Spin-polarized electrons in a Landau level at ν = 1/2 with V₁ and V₃ repulsion: bounds in the thermodynamic limit

Spin-polarized electrons are restricted to a Landau level of the infinite plane, at filling ν = 1/2. Pairs of relative angular momentum m have the energies V₁ = 1 and V₃ = 0.75, and the others none. The magnetic length is 1. Bound e, the least energy per particle of a translation-invariant state.

Bounds are rounded outwards (lower ones down, upper ones up). Gaps come from the printed numbers.

Uniform Hartree–Fock has e₀ = 2ν Σ V_m = 1.75. Fourier components b_G of the local filling add Σ b_G² U(G)/(2ν), where U = 4 Σ V_m L_m(G²) exp(−G²/2) = (7 − 13 G² + (9/2) G⁴ − (1/2) G⁶) exp(−G²/2). These periodic states (the crystals are triangular), averaged over translations, bound e from above. Each shows its first shells with |b_G| > 0.002, with U at the unrounded G, and r collects the other shells and the rounding.
Stripes of wave number 1.25, G ≈ 1.25, 3.75, 6.25: e₀ + 1·[2·0.318²·(−1.938) + 2·0.106²·(−0.598) + 2·0.064²·(−8×10⁻⁵) + r] ≤ 1.344, with r ≈ −0.0008.
Electron crystal, G ≈ 1.90, 3.30, 5.04: e₀ + 1·[6·0.199²·(−0.784) + 6·0.043²·(−1.066) + 12·0.005²·(−0.017) + r] ≤ 1.552, with r ≈ −0.0007.
Two-electron bubbles, G ≈ 1.35, 2.33, 2.69: e₀ + 1·[6·0.173²·(−1.921) + 6·0.045²·(−0.728) + 6·0.068²·(−1.100) + r] ≤ 1.344, with r ≈ −0.0226.
Three-electron bubbles, G ≈ 1.10, 1.90, 2.20: e₀ + 1·[6·0.169²·(−1.652) + 6·0.053²·(−0.784) + 6·0.066²·(−0.639) + r] ≤ 1.424, with r ≈ −0.0138.

The pair projector on m has the Fourier transform 4π L_m(q²) exp(−q²/2), with Laguerre's L_m. A positive-definite interaction costs at least its Hartree energy less its self-energy, which for that projector is ν − (−1)^m per particle. Pairs with even m don't occur, so their energies can be changed freely, and the others can be lowered. So use any pair energies w_m with w_m ≤ V_m for odd m and P(x) = Σ w_m L_m(x) ≥ 0 for x = q² ≥ 0. Then e ≥ −(1/2) Σ_even w_m + (3/2) Σ_odd w_m.
With w₀, …, w₄ = 2, 1, 0.9, 0.52, 0.26, Σ w_m L_m(x) = 4.68 − 5.4 x + 4.02 x²/2! − 1.56 x³/3! + 0.26 x⁴/4!. An exact root count shows P ≥ 0, with local minima of 0.0069 at q ≈ 1.45 and 0.0069 at q ≈ 3.15. So e ≥ (−1/2)·3.16 + (3/2)·1.52 ≥ 0.700.

The table gives the best such bound, with w_m to six places, as more m are used, so its rows are separate certificates that can beat the more coarsely rounded working above. It also describes the dual optimum (uncertified): the rings where P = 0, which carry all its structure factor, and its pairs per particle in each channel, which would be 1 without correlations.
m ≤ | e ≥ | gap | first rings, q | pairs, m = 1, 3, … | time
0 | 0.000 | 331% | – | – | 8 ms
2 | 0.000 | 331% | – | – | 0.5 s
4 | 0.703 | 158% | 1.45, 3.15 | 0.70, 0 | 0.3 s
6 | 0.703 | 158% | 1.45, 3.15 | 0.70, 0, 2.94 | 0.4 s
8 | 0.704 | 158% | 1.44, 3.15 | 0.70, 0, 2.90, 0.43 | 0.6 s
12 | 0.727 | 152% | 1.42, 2.93, 3.25 | 0.73, 0, 2.71, 0.55 | 0.7 s
20 | 0.746 | 147% | 1.41, 3.01, 3.47 | 0.75, 0, 2.54, 0.85 | 0.5 s
32 | 0.746 | 147% | 1.40, 3.01, 3.48 | 0.75, 0, 2.54, 0.85 | 1 s
So 0.746 ≤ e ≤ 1.344, with the lower bound from the row m ≤ 20, whose own certificate isn't printed. Gaps are shares of e₀ − 1.344 = 0.406, and include the trial state's error.

Other fillings, with m ≤ 20:
ν | e ≥ | e ≤ | best state tried
1/6 | 0.000 | 0 | Laughlin 1/5 with quasiholes
1/4 | 0.000 | 0.234 | electron crystal
1/3 | 0.062 | 0.661 | two-electron bubbles
2/5 | 0.320 | 0.894 | two-electron bubbles